Onsager's lower bound for Bi¹¹⁺

The bismuth ion Bi¹¹⁺ has 72 electrons and a fixed nucleus, with H = Σᵢ(−½∇ᵢ² − 83/rᵢ) + W (continuum, nonrelativistic, atomic units), where W sums 1/rᵢⱼ over 2556 pairs. Bound its lowest energy E by replacing W with a one-electron potential.

Bounds are rounded outwards (lower ones down, upper ones up). Gaps and percentages come from the printed numbers.

The Hartree–Fock determinant [Xe] 4f¹⁴ 5d⁴ ⁵D gives E ≤ −20060. Its repulsion, 7110, is a spherical Hartree energy of 7470 less X = 360 for exchange and self-interaction. Dropping W leaves hydrogenic shells with 2, 8, 18, 32 and 12 electrons, so E ≥ −83²(2/2 + 8/8 + 18/18 + 32/32 + 12/50) ≥ −29210.

Smear each electron into a unit cloud ∝ exp(−|x − xᵢ|²/s²). By Newton's theorem two clouds repel by at most 1/rᵢⱼ, and the 72 clouds minus any screening charge σ have positive Coulomb energy, a square that we drop. If σ is a sum of Gaussians with charges q and radii a,

W ≥ Σᵢu(rᵢ) − D,  u(r) = Σq erf(r/√(a² + s²))/r − 1/(√(2π)s),  D = ΣΣqq′/√(π(a² + a′²)).

The electrons are now independent, so E is at least the sum of the 72 lowest levels of −½∇² − 83/r + u, less D. One Gaussian, with q = 57.2, a = 0.21 and s = 0.059, makes u = 57.2 erf(r/√0.047581)/r − 1/(0.059√(2π)) and D = 57.2²/(0.21√(2π)) ≤ 6215.60. Sturm counts bound the levels from below, per electron: 1s² −3156.28, 2s² −584.05, 2p⁶ −580.71, 3s² −146.69, 3p⁶ −141.06, 3d¹⁰ −128.81, 4s² −52.25, 4p⁶ −48.68, 4d¹⁰ −41.16, 5s² −30.64, 4f¹⁴ −29.46, 5p⁶ −29.15, 5d⁴ −26.16, so E ≥ −14954.20 − 6215.60 ≥ −21170.

Mean radii run from 0.018 to 1.0, so let each electron take, at each r, the allowed s that makes u largest. Each row refits the parameters (the first four rows start from the later ones), and its gap is measured from −20060.

Gaussians in σ | total charge | allowed widths | E ≥ | gap | gap/X | seconds
1 | 57.2 | 0.059 | −21170 | 1110 | 3.08 | 0.6
5 | 71.92 | 0.047 | −20770 | 710 | 1.97 | 0.6
5 | 72 | 0.028, 0.095 | −20531 | 471 | 1.31 | 0.8
5 | 72.14 | 0.021, 0.049, 0.12 | −20470 | 410 | 1.14 | 1
1 | 55.5 | all | −20962 | 902 | 2.51 | 0.6
2 | 67.3 | all | −20463 | 403 | 1.12 | 0.8
3 | 69.7 | all | −20417 | 357 | 0.992 | 2
4 | 71.7 | all | −20409 | 349 | 0.969 | 2
5 | 71.8 | all | −20407 | 347 | 0.964 | 3

Of the first row's gap, more Gaussians alone remove 36%, free widths alone 19%, and both 69%.

With the single width 0.047, (q, a) = (0.82, 0.047), (5.2, 0.059), (15.8, 0.12), (31.8, 0.32), (18.3, 0.75) gives D ≤ 7051.24 and, per electron, the lower bounds 1s² −3088.19, 2s² −541.24, 2p⁶ −531.44, 3s² −137.81, 3p⁶ −130.16, 3d¹⁰ −112.78, 4s² −41.34, 4p⁶ −37.67, 4d¹⁰ −30.16, 4f¹⁴ −19.62, 5s² −18.64, 5p⁶ −17.32, 5d⁴ −14.95, so E ≥ −13717.86 − 7051.24 ≥ −20770.

The last row's (q, a) = (1.6, 0.017), (5.4, 0.048), (14.9, 0.12), (32.5, 0.32), (17.4, 0.75) gives D ≤ 7378.85 (the unrounded sum of self-energies near 60.1, 242, 738, 1317, 161 and cross terms near 191, 222, 183, 41.9, 702, 612, 141, 1599, 385, 783). At a few radii, with one term for each Gaussian and the smeared electron's self-energy last, adding the terms as rounded:

r | best s | u(r) | screened charge 83 − ru
0.01 | 0.012 | 81 + 121 + 139 + 114 + 26 − 33 = 448 | 78.5
0.03 | 0.018 | 49 + 107 + 136 + 114 + 26 − 22 = 410 | 70.7
0.1 | 0.038 | 16.0 + 52.9 + 110.1 + 110.3 + 26.0 − 10.5 = 304.8 | 52.5
0.3 | 0.089 | 5.3 + 18.0 + 49.4 + 86.5 + 24.7 − 4.5 = 179.4 | 29.2
1 | 0.33 | 1.60 + 5.40 + 14.90 + 32.43 + 15.93 − 1.21 = 69.05 | 14.0
3 | 1.2 | 0.53 + 1.80 + 4.96 + 10.83 + 5.78 − 0.33 = 23.57 | 12.3

Its lowest levels, beside those of the bare nucleus:

subshell | electrons | −83²/2n² | level ≥ | running sum
1s | 2 | −3445 | −3011.96 | −6023.92
2s | 2 | −861 | −520.22 | −7064.36
2p | 6 | −861 | −503.25 | −10083.86
3s | 2 | −383 | −132.20 | −10348.26
3p | 6 | −383 | −123.76 | −11090.82
3d | 10 | −383 | −107.58 | −12166.62
4s | 2 | −215 | −36.40 | −12239.42
4p | 6 | −215 | −32.57 | −12434.84
4d | 10 | −215 | −25.37 | −12688.54
4f | 14 | −215 | −15.47 | −12905.12
5s | 2 | −138 | −12.27 | −12929.66
5p | 6 | −138 | −10.83 | −12994.64
5d | 4 | −138 | −8.31 | −13027.88

So E ≥ −13027.88 − 7378.85 ≥ −20407, and the gap of 347 is 1.7% of the upper bound's size and 4.9% of the repulsion. Deleting each Gaussian in turn, without refitting, costs 61, 326, 1090, 1685 and 180.

Evaluating each step in the determinant splits the gap (uncertified):

source | first row | last row
smearing | 462 | 150
square: clouds about their spherical mean | 264 | 192
square: that mean minus σ | 307 | 1
the rest: orbital relaxation, mesh and rounding | 77 | 4

The hole energy, u minus the potential of σ, stands in for exchange. Per electron:

orbital | ⟨r⟩ | s there | exchange | hole energy | ratio
1s | 0.018 | 0.014 | −29.1 | −44.5 | 1.5
2s | 0.077 | 0.031 | −12.1 | −21.0 | 1.7
2p | 0.065 | 0.028 | −12.0 | −23.3 | 1.9
3s | 0.19 | 0.061 | −6.12 | −11.1 | 1.8
3p | 0.18 | 0.058 | −5.99 | −11.7 | 2.0
3d | 0.16 | 0.053 | −5.82 | −12.3 | 2.1
4s | 0.42 | 0.12 | −3.26 | −5.89 | 1.8
4p | 0.42 | 0.12 | −3.11 | −5.93 | 1.9
4d | 0.42 | 0.12 | −2.82 | −5.83 | 2.1
4f | 0.43 | 0.12 | −2.36 | −5.53 | 2.3
5s | 0.89 | 0.28 | −1.23 | −2.55 | 2.1
5p | 0.94 | 0.30 | −1.07 | −2.42 | 2.3
5d | 1.0 | 0.33 | −0.926 | −2.12 | 2.3

Summed over the determinant's electrons, hole energies overshoot exchange by 31, 86, 109, 97 and 16 in shells n = 1, 2, 3, 4 and 5. The gap is 45 times the 5d orbital's binding energy, 7.75, far too coarse for ionization energies.